Blume–Emery–Griffiths model on the kagome bilayer, with J₁, J₁′, K₁, h and D

The infinite kagome bilayer consists of the integer points (x, y, z) with z = 0 or 1, and x and y not both even, with metric R² = x² + xy + y² + z². Each site has a spin S = 0 or ±1, and H = Σ J SᵢSⱼ + Σ K Sᵢ²Sⱼ² + Σ D Sᵢ² − Σ h Sᵢ, counting each pair once, with couplings labelled by symmetry class.

class | R² | example | pairs per site
1 | 1 | (1,0,0) to (0,1,0), Δz = 0 | 2
1′ | 1 | (1,0,0) to (1,0,1), Δz = ±1 | 1/2

Bound the ground-state energy per site, E₀, for (J₁, J₁′, K₁, h, D) = (3, 1, −1, 12, 2), (4, 2, 3, 1, 1) and (−6, 3, −2, 1, 2).

With spatial averages M = ⟨S⟩, Q = ⟨S²⟩, C = ⟨SᵢSⱼ⟩ and X = ⟨Sᵢ²Sⱼ²⟩, the energy per site is E = 2J₁C₁ + (1/2)J₁′C₁′ + 2K₁X₁ − hM + DQ. An inequality that holds in every state of a small cluster can be averaged over all the cluster's symmetry images. That makes it a linear constraint on these moments in any configuration, periodic or not. Below, a, b, c, … are the values on a cluster's sites, in order, and brackets give the classes of their pairs. Each step adds a constraint that the last optimum violates, and minimizes E again. The steps were picked from a wider search, with the final certificate known.

For (3, 1, −1, 12, 2), E = −12M + 2Q + 6C₁ + (1/2)C₁′ − 2X₁. Term by term, E ≥ −41/2 at the moments (M, Q, C₁, C₁′, X₁) = (1, 0, −1, −1, 1).
On the site a (1,0,0), the integer N = a has ⟨N⟩ = M and ⟨N²⟩ = Q, so N(N−1) ≥ 0 gives L₁ = −M + Q ≥ 0. It was −1 at the last optimum; now linear programming gives E ≥ −37/2 at (1, 1, −1, −1, 1).
On (1,0,0), (0,1,0) [in class 1], (a+b−1)(a+b−2) ≥ 0 gives L₂ = 1 − 3M + Q + C₁ ≥ 0. It was −2; now E ≥ −21/2 at (1/3, 1, −1, −1, 1).
On the sites of L₂, (a+b)(a+b−1) ≥ 0 gives L₃ = −M + Q + C₁ ≥ 0. It was −1/3; now E ≥ −19/2 at (1/2, 1, −1/2, −1, 1).
On (1,0,0), (1,0,1) [in class 1′], (a+b−1)(a+b−2) ≥ 0 gives L₄ = 1 − 3M + Q + C₁′ ≥ 0. It was −1/2; now E ≥ −37/4 at (1/2, 1, −1/2, −1/2, 1).
On the sites of L₂, −a − b + a² + b² + ab − a²b² ≥ 0 in all 3² states, so L₅ = −2M + 2Q + C₁ − X₁ ≥ 0. It was −1/2; now E ≥ −33/4 at (1/2, 1, −1/2, −1/2, 1/2).
On the sites of L₂, −a² − b² + a²b² ≥ −1 in all 3² states, so L₆ = 1 − 2Q + X₁ ≥ 0. It was −1/2; now E ≥ −13/2 at (1/3, 1, −1/3, −1, 1).
On the sites of L₄, −a − b + ab ≥ −1 in all 3² states, so L₇ = 1 − 2M + C₁′ ≥ 0. It was −2/3, but (0, 1, −1, −1, 1) still reaches −13/2.
On the equilateral triangle a (1,0,0), b (0,1,0), c (1,1,0) [all pairs in class 1], (a+b+c)(a+b+c−1) ≥ 0 gives L₈ = −M + Q + 2C₁ ≥ 0. It was −1; now E ≥ −37/6 at (1/3, 1, −1/3, −1/3, 1).
The certificate is E + 37/6 = (16/3)L₅ + (10/3)L₆ + (1/2)L₇ + (1/3)L₈ + (7/3)(1 − Q), in which no term is negative. From above, a search of periodic cells suggests S = −1 at (0,−3,0), (0,−1,0), (0,1,0), (1,3,0), (0,5,0), (1,−3,1), (1,−1,1), (1,1,1), (0,3,1), (1,5,1); otherwise S = +1, with periods (2,0,0), (−4,10,0) (30-site cell). Per cell SᵢSⱼ sums to −20 over 60 and −5 over 15 pairs, which matches the optimum, so E₀ = −37/6.
Relative to the ordering energy (a uniformly random configuration’s energy minus this one’s), 4/9 + 37/6 = 119/18, the gap went 217%, 187%, 66%, 50%, 47%, 32%, 5.0%, 5.0%, 0, and dropping one constraint reopens it to 32% (L₅), 20% (L₆), 5.0% (L₇) or 5.0% (L₈). The simpler choice of S = −1 where x ≡ 0 mod 2; otherwise S = +1 (6-site cell) has moments (1/3, 1, −1/3, 1, 1), so the certificate's nonzero term is L₇ = 4/3, and it lies (1/2)·(4/3) = 2/3 above the lower bound.

For (4, 2, 3, 1, 1), E = −M + Q + 8C₁ + C₁′ + 6X₁. With L₁ to L₈, E ≥ −11/2 at (−1, 1/2, −3/4, −1, 0).
On the sites of L₂, ab + a²b² ≥ 0 in all 3² states, so L₉ = C₁ + X₁ ≥ 0. It was −3/4; now E ≥ −1 at (0, 0, 0, −1, 0).
On the sites of L₄, (a+b)(a+b−1) ≥ 0 gives L₁₀ = −M + Q + C₁′ ≥ 0. It was −1, but (−1/4, 3/4, −1/2, −1, 1/2) still reaches −1.
On the sites of L₄, (a+b)(a+b+1) ≥ 0 gives L₁₁ = M + Q + C₁′ ≥ 0. It was −1/2; now E ≥ −2/3 at (0, 2/3, −1/3, −2/3, 1/3).
The certificate is E + 2/3 = (2/3)L₆ + (4/3)L₈ + (16/3)L₉ + (1/3)L₁₀ + (2/3)L₁₁. Take S = −1 at (0,1,0), (1,1,1); S = +1 at (1,1,0), (0,1,1); otherwise S = 0, with periods (2,0,0), (0,2,0) (6-site cell). Per cell SᵢSⱼ sums to −4 over 12 and −2 over 3 pairs, which matches the optimum, so E₀ = −2/3.
Relative to the ordering energy, 10/3 + 2/3 = 4, the gap went 121%, 8.3%, 8.3%, 0, and dropping one constraint reopens it to 8.3% (L₆), 33% (L₈), 83% (L₉), 2.1% (L₁₀) or 8.3% (L₁₁). For general couplings the multipliers are (2J₁ + J₁′ − 2K₁ − 2D)/3 on L₆, (8J₁ + J₁′ − 8K₁ − 2D)/6 on L₈, (8K₁ + 2D − 2J₁ − J₁′)/3 on L₉, (J₁′ + 4K₁ + 3h + D − 4J₁)/6 on L₁₀ and (4J₁ + 2J₁′ − 4K₁ − 3h − D)/6 on L₁₁. Varying K₁ alone, the proof holds for 5/2 ≤ K₁ ≤ 4. Above 4 the structure is beaten by S = +1 at (0,1,0), (1,1,1); otherwise S = 0, with periods (2,0,0), (0,2,0) (6-site cell), with moments (1/3, 1/3, 0, 0, 0).

For (−6, 3, −2, 1, 2), E = −M + 2Q − 12C₁ + (3/2)C₁′ − 4X₁. With L₁ to L₁₁, E ≥ −16 at (0, 0, 1, 0, 1).
On the sites of L₂, (a−b)(a−b−1) ≥ 0 gives L₁₂ = Q − C₁ ≥ 0. It was −1; now E ≥ −31/2 at (0, 1, 1, −1, 1).
The certificate is E + 31/2 = (1/2)L₇ + 2L₁₂ + 10(1 − C₁) + (1 + C₁′) + 4(1 − X₁). Take S = −1 where z ≡ 1 mod 2; otherwise S = +1 (6-site cell). Per cell SᵢSⱼ sums to 12 over 12 and −3 over 3 pairs, which matches the optimum, so E₀ = −31/2.
Relative to the ordering energy, −4/9 + 31/2 = 271/18, the gap went 3.3%, 0, and dropping one constraint reopens it to 3.3% (L₁₂). Dropping just L₇ costs nothing. As Q = 1 + L₁₂ − (1 − C₁), and Q ≤ 1 always, any configuration within ε of E₀ has 1 − (1/10)ε ≤ Q ≤ 1.

The searches whose results were kept took 0.2 s.